The best order of 7 unequal parallel dipoles on a ring

7 classical particles move on a circle of radius 1: 3 of kind A (moment q = 1), 3 of kind B (moment q = 2) and 1 of kind C (moment q = 4). A pair at chord distance r adds qq′/r³. Find the order in the ground state, and enclose its energy E₀.

Bounds, including the cost of other orders, are rounded outwards (lower ones down, upper ones up), and the closest rival's energy down and its slack up. Percentages come from the printed bounds.

Clusters first. Each pair is best off diametrically opposite, which gives AA 3 × 0.125, AB 9 × 0.25, AC 3 × 0.5, BB 3 × 0.5, BC 3 × 1. So E₀ ≥ 8.625. The sum of a triple's three such pair energies has the minimum (certified as below) AAA 0.577 (×1), AAB 0.943 (×9), AAC 1.616 (×3), ABB 1.503 (×9), ABC 2.531 (×9), BBB 2.309 (×1), BBC 3.771 (×3). Each pair lies in 5 triples, and dividing the total by 5 gives E₀ ≥ 12.76. The 35 clusters of 4, divided by 10, give 17.84. The 21 clusters of 5, divided by 10, give 23.93.

In a fixed cyclic order a pair's angle θ stays between 0 and 2π, and with r = 2 sin(θ/2) its energy has a second derivative of at least (3/32)qq′. Under shifts δ with Σqδ = 0, the pairs' Taylor terms ½ × (3/32)qq′(δ − δ′)² add up to (39/64)Σqδ², as Σq = 13. So trial angles with net torques G (per radian) bound their whole order by E ≥ E_trial − Σ (16/39)G²/q. Take ABABBAC at 0, 47.9, 95.3, 142.8, 198.4, 246.4, 303.2 degrees. For each later particle, a row gives the distance, the pair energy and the torque on that particle, each calculated from the angles.
A₁ | 0.812, 3.73729, 12.621 | 1.478, 0.30967, 0.423 | 1.896, 0.29365, 0.148 | 1.974, 0.2599, −0.063 | 1.674, 0.21335, −0.209 | 0.951, 4.64706, −12.892
B₂ | 0.804, 3.84974, 13.155 | 1.473, 1.2506, 1.722 | 1.934, 0.55288, 0.218 | 1.974, 0.26001, −0.064 | 1.584, 2.01477, −2.332
A₃ | 0.805, 3.82687, 13.046 | 1.566, 0.52048, 0.62 | 1.937, 0.13765, 0.053 | 1.941, 0.54698, −0.204
B₄ | 0.933, 4.92869, 14.022 | 1.572, 0.51512, 0.608 | 1.971, 1.04509, 0.271
B₅ | 0.813, 3.71535, 12.517 | 1.585, 2.0107, 2.323
A₆ | 0.951, 4.64706, 12.892
particle | G | slack
A₁ | −0.028 | 0.000322
B₂ | −0.078 | 0.00125
A₃ | 0.063 | 0.00163
B₄ | 0.015 | 4.62×10⁻⁵
B₅ | −0.043 | 0.000379
A₆ | 0.013 | 6.93×10⁻⁵
C₇ | 0.058 | 0.000345
The rows' pair energies sum to 9.46092 + 7.928 + 5.03198 + 6.4889 + 5.72605 + 4.64706. The minimum for ABABBAC is therefore in [39.2788, 39.2830].

trial for ABABBAC | lower | upper | gap/E₀
equal spacing | −62 | 41 | 262%
equilibrium rounded to 5° | −6 | 40 | 117%
equilibrium rounded to 1° | 38.38 | 39.30 | 2.3%
equilibrium rounded to 0.1° | 39.2788 | 39.2830 | 0.011%
Measured from the final upper bound, the cluster bounds leave 78%, 68%, 55% and 39%.

The closest rival, AABBBAC, taken at 0, 40.4, 87.7, 143.3, 199, 247, 303.7, has the torques −0.07, 0.061, 0.001, −0.007, −0.005, −0.049, 0.07, so it can't go below its energy less its slack, 39.416 − 0.006 = 39.41. Certifying all 10 orders (up to rotation and reflection) at their equilibria, in interval arithmetic, took 0.02 s.
rank | order | spacings, each to the nearest degree | E, at least
1 | ABABBAC | 48, 47, 47, 56, 48, 57, 57 | 39.2828
2 | AABBBAC | 40, 47, 56, 56, 48, 57, 56 | 39.416
3 | ABABABC | 48, 47, 47, 47, 48, 66, 57 | 39.532
4 | AABBABC | 40, 47, 55, 47, 48, 66, 56 | 39.649
5 | AABABBC | 40, 47, 47, 47, 56, 66, 56 | 39.699
6 | AABBACB | 40, 47, 55, 48, 57, 66, 47 | 39.710
7 | AABACBB | 40, 47, 48, 57, 66, 56, 47 | 39.760
8 | AAABBBC | 40, 40, 47, 55, 56, 66, 56 | 39.918
9 | AABABCB | 40, 47, 47, 47, 66, 66, 47 | 39.973
10 | AAABBCB | 40, 40, 47, 56, 66, 66, 47 | 40.236
The first equilibrium's energy is at most 39.2829. So 39.2828 ≤ E₀ ≤ 39.2829, and the ground state is ABABBAC. Any inequivalent order costs at least 0.13 more, about 0.33% of E₀.